Temple and Schur bounds for Ni₂Cu₂ as a cubane

Sites 1, 3 are Ni²⁺ (s = 1); sites 2, 4 are Cu²⁺ (s = 1/2). H = Σ J Sᵢ·Sⱼ over 6 bonds (model values, cm⁻¹):
J = 70 on 2–3
J = 45 on 1–4
J = 40 on 1–2, 3–4
J = −20 on 2–4
J = −8 on 1–3
Bound E(S), the lowest energy of total spin S, and find the ground state's spin.

Bounds are rounded outwards (lower ones down, upper ones up), and the squared elements w and the terms of Schur's sum are rounded up. Errors and differences come from the printed numbers.

With S(…) summing spins, H is H₀ = −8 S₁·S₃ − 20 S₂·S₄ + 40 S(1,3)·S(2,4) plus V = 5 S₁·S₄ + 30 S₂·S₃. If S(1,3) and S(2,4) have spins a and b, H₀ has Kambe's levels ε = −24 a(a+1) − 30 b(b+1) + 20 S(S+1) + 31. Piece by piece,
  5 S₁·S₄ ≥ −5×(1/2)×(1 + 1) = −5
  30 S₂·S₃ ≥ −30×(1/2)×(1 + 1) = −30
So V ≥ −5 − 30 = −35.

By Weyl, a sector's nth level is at least its nth ε − 35; ρ is this bound for n = 2. Its first Kambe state has ⟨H⟩ = η ≥ E, where each bond of V adds J × projection factors × the dot product of the groups it joins. V's squared elements w to other states follow from 6j symbols, and only nonzero ones are listed. Temple gives E ≥ η − Σw/(ρ − η) if η < ρ. The Schur complement gives E ≥ L if L < ρ and Σ w/(ε − 35 − L) ≤ η − L.

S = 1, 4 multiplets: (a, b) = (2, 1) at ε = −133, (1, 1) at −37, (0, 1) at 11, (1, 0) at 23.
  η = −133 + 5×(1/2)×(1/2)×(−3) + 30×(1/2)×(1/2)×(−3) = −159.25, and ρ = −72.
  To (1, 1) at −37: w = (5 − 30)²×5/48 < 65.11
  To (1, 0) at 23: w = (5 + 30)²×5/24 < 255.3
  Temple: E ≥ −159.25 − 320.41/87.25 ≥ −162.93.
  Schur: L = −161.69 works, as 65.11/89.69 + 255.3/149.69 ≤ 0.726 + 1.706 = 2.432 ≤ 2.44.

S = 0, 2 multiplets: (a, b) = (1, 1) at ε = −77, (0, 0) at 31.
  η = −77 + 5×(1/2)×(1/2)×(−2) + 30×(1/2)×(1/2)×(−2) = −94.5, and ρ = −4.
  To (0, 0) at 31: w = (5 + 30)²×1/2 = 612.5
  Temple: E ≥ −94.5 − 612.5/90.5 ≥ −101.27.
  Schur: L = −100.83 works, as 612.5/96.83 ≤ 6.326 ≤ 6.33.

Diagonalization certifies −161.101 ≤ E(1) ≤ −161.100. Errors from that upper end, relative to η − E ≈ −159.25 + 161.1 = 1.85, with Schur and Ritz keeping the lowest Kambe states exactly:
  Weyl: ≥ −168 (373%)
  Temple: ≥ −162.93 (98.9%)
  1 state: ≥ −161.69 (32%), ≤ −159.25 (100%)
  2 states: ≥ −161.41 (17%), ≤ −159.82 (69%)
  3 states: ≥ −161.41 (17%), ≤ −159.82 (69%)
Second-order perturbation theory, −159.25 − 65.11/96 − 255.3/156 ≈ −161.56, is too low by 25% of η − E.

For other spins Weyl gives E(2) ≥ −88 from (2, 1), E(3) ≥ 32 from (2, 1). So S = 1 is lowest, by between −100.83 + 161.1 = 60.27 and −94.5 + 161.101 = 66.601 cm⁻¹.